A moment bootstrap for the spinless t–V model on the stacked Lieb lattice at n = 1/2

Spinless fermions move on an infinite three-dimensional lattice with sites A, B and C in each cell. Each cell's bonds, with the far end's cell offset in brackets, are of three types:
  α: A–B, A–C, B–A(1,0,0), C–A(0,1,0)
  β (between layers): A–A(0,0,1)
  γ (between layers): B–B(0,0,1), C–C(0,0,1)
Coordination numbers are 6 for A, and 4 for B and C.

  H = Σ_bonds [−t T_ij + V q_i q_j],

with T_ij = c†_i c_j + h.c. and q_i = n_i − ½. Here t = 1 and V = 4. There are n = 1/2 fermions per site, or 3/2 per cell, and e is the ground-state energy per site. Which families of operators raise the lower bound on e most?

Bounds on e are rounded outwards (lower ones down, upper ones up). Gaps and percentages come from the rounded bounds.

For any operators O_a, the matrix ⟨O_a† O_b⟩ is positive semidefinite. The expectation values (moments) of a ground state averaged over the symmetries of H, particle–hole included, obey this. So the least energy of all symmetric moments that do, and that have the given density, is a lower bound, which a sum of squares certifies. Sites are named by position, so B100 is site B of cell (1,0,0). The equations of motion
  [c(A111), H] = −[c(B011) + c(C101) + c(A110) + c(B111) + c(C111) + c(A112)] + 4 [q(B011) + q(C101) + q(A110) + q(B111) + q(C111) + q(A112)] c(A111),
  [c(B001), H] = −[c(B000) + c(A001) + c(B002) + c(A101)] + 4 [q(B000) + q(A001) + q(B002) + q(A101)] c(B001)
suggest which O to try.

Positive density matrices on single bonds, kept throughout, give e ≥ −4.6667. At that optimum the amplitudes g = ⟨c†_i c_j⟩ around site A have Σg² = 6 × 0.500² ≈ 1.500, above Pauli's limit ⟨n⟩(1 − ⟨n⟩) = 0.500 × 0.500 ≈ 0.250. Operators are taken from windows: those of radius 0 to 3, counted in bonds, around the sites A000 A001 hold 2, 12, 30 and 72 sites. Taking as O every c_i and c†_i in the largest window gives −3.2577. With windows of radius 0, 1, 2 and 3 this bound is −4.6667, −3.5147, −3.3010 and −3.2577.

Upper bounds come from trial states. Uncorrelated sites, filled at random, have energy 0. A Hartree–Fock state in a doubled cell (densities that differ by up to 0.96 on equivalent sites) gives e ≤ −2.4840. Separate rods holding 11/14 of the bonds, in matrix-product states of bond dimension 50, give e ≤ −1.9969. A gap is the distance from a lower bound to −2.4840, relative to the energy 2.4840 gained over the uncorrelated sites.

Each round now tries every remaining family and keeps the best. One-site operators fill the window of radius 3, and the others that of radius 2, which has 45 bonds. Here a pair i, j is a bond; a triple i, j, k is any three connected sites; l is two bonds from i. Adjoints are included. The 7-site ρ is the density matrix of the sites A000 B000 C000 A001 B001 C001 A002. A ground state also has ⟨[H, O]⟩ = 0, which is tried for number-conserving O of low degree whose equation needs no new moments. Trials above a size limit were skipped. Each entry is the rise of the rounded lower bound, in percent of the distance 0.7737 from −3.2577 to the upper bound, and 0 stands for anything under 0.05.
family | new moments at first | round 1 | round 2
{n_i, c†_i c_j} | 231 | 72.8 | 2.4
c_i c_j | 75 | 0 | 0
q_i c_j | 250 | 95.2 | kept
q_i q_j | 73 | 0 | 0
c_i c_j c_k | 292 | 0 | 0
c†_i c_l | 427 | 0 | 0
c_i c_l | 220 | 0 | 0
q_i c_l | 798 | 0 | not tried
7-site ρ | 397 | 72.7 | 0.1
⟨[H, O]⟩ = 0 | 0 | no equations | 0
Most of what 7-site ρ offered in round 1 is also supplied by q_i c_j. Most of what {n_i, c†_i c_j} offered in round 1 is also supplied by q_i c_j.

In the ladder each row adds to those above it. The last columns are some uncertified means at one optimum. Sums and limits use their unrounded values.
added | moments | largest matrix | seconds for this solve alone | lower bound | gap | T_ij on α | q_i q_j on α | T_ij on β | T_ij on γ | q_i q_j on γ | Σg² | Pauli's limit
bonds only | 6 | 2 | <0.1 | −4.6667 | 88% | 1.000 | −0.250 | 1.000 | 1.000 | −0.250 | 1.500 | 0.250
c_i | 53 | 72 | <0.1 | −3.2577 | 31% | 0.421 | −0.250 | 0.216 | 0.437 | −0.250 | 0.200 | 0.250
q_i c_j | 303 | 162 | 0.6 | −2.5211 | 1.5% | 0.147 | −0.231 | 0.123 | 0.187 | −0.233 | 0.029 | 0.250
{n_i, c†_i c_j} | 521 | 163 | 1 | −2.5024 | 0.74% | 0.132 | −0.232 | 0.102 | 0.180 | −0.235 | 0.023 | 0.250

From the bound −2.5024 after round 2, leaving out q_i c_j costs 0.1918; c_i costs 0.1918; {n_i, c†_i c_j} costs 0.0187.

The gap 0.0184 of the best bound splits among the terms of H by the difference of their uncertified means:
term | coefficient per site | mean in the bound | in the best trial state | part of the gap
T_ij on α bonds | −4/3 | 0.13245 | 0.11811 | 0.0191
q_i q_j on α bonds | 16/3 | −0.23194 | −0.23425 | −0.0123
T_ij on β bonds | −1/3 | 0.10228 | 0.09217 | 0.0034
q_i q_j on β bonds | 4/3 | −0.23098 | −0.23340 | −0.0032
T_ij on γ bonds | −2/3 | 0.18012 | 0.15722 | 0.0153
q_i q_j on γ bonds | 8/3 | −0.23498 | −0.23643 | −0.0039

Result: −2.5024 ≤ e ≤ −2.4840, a gap of 0.74%.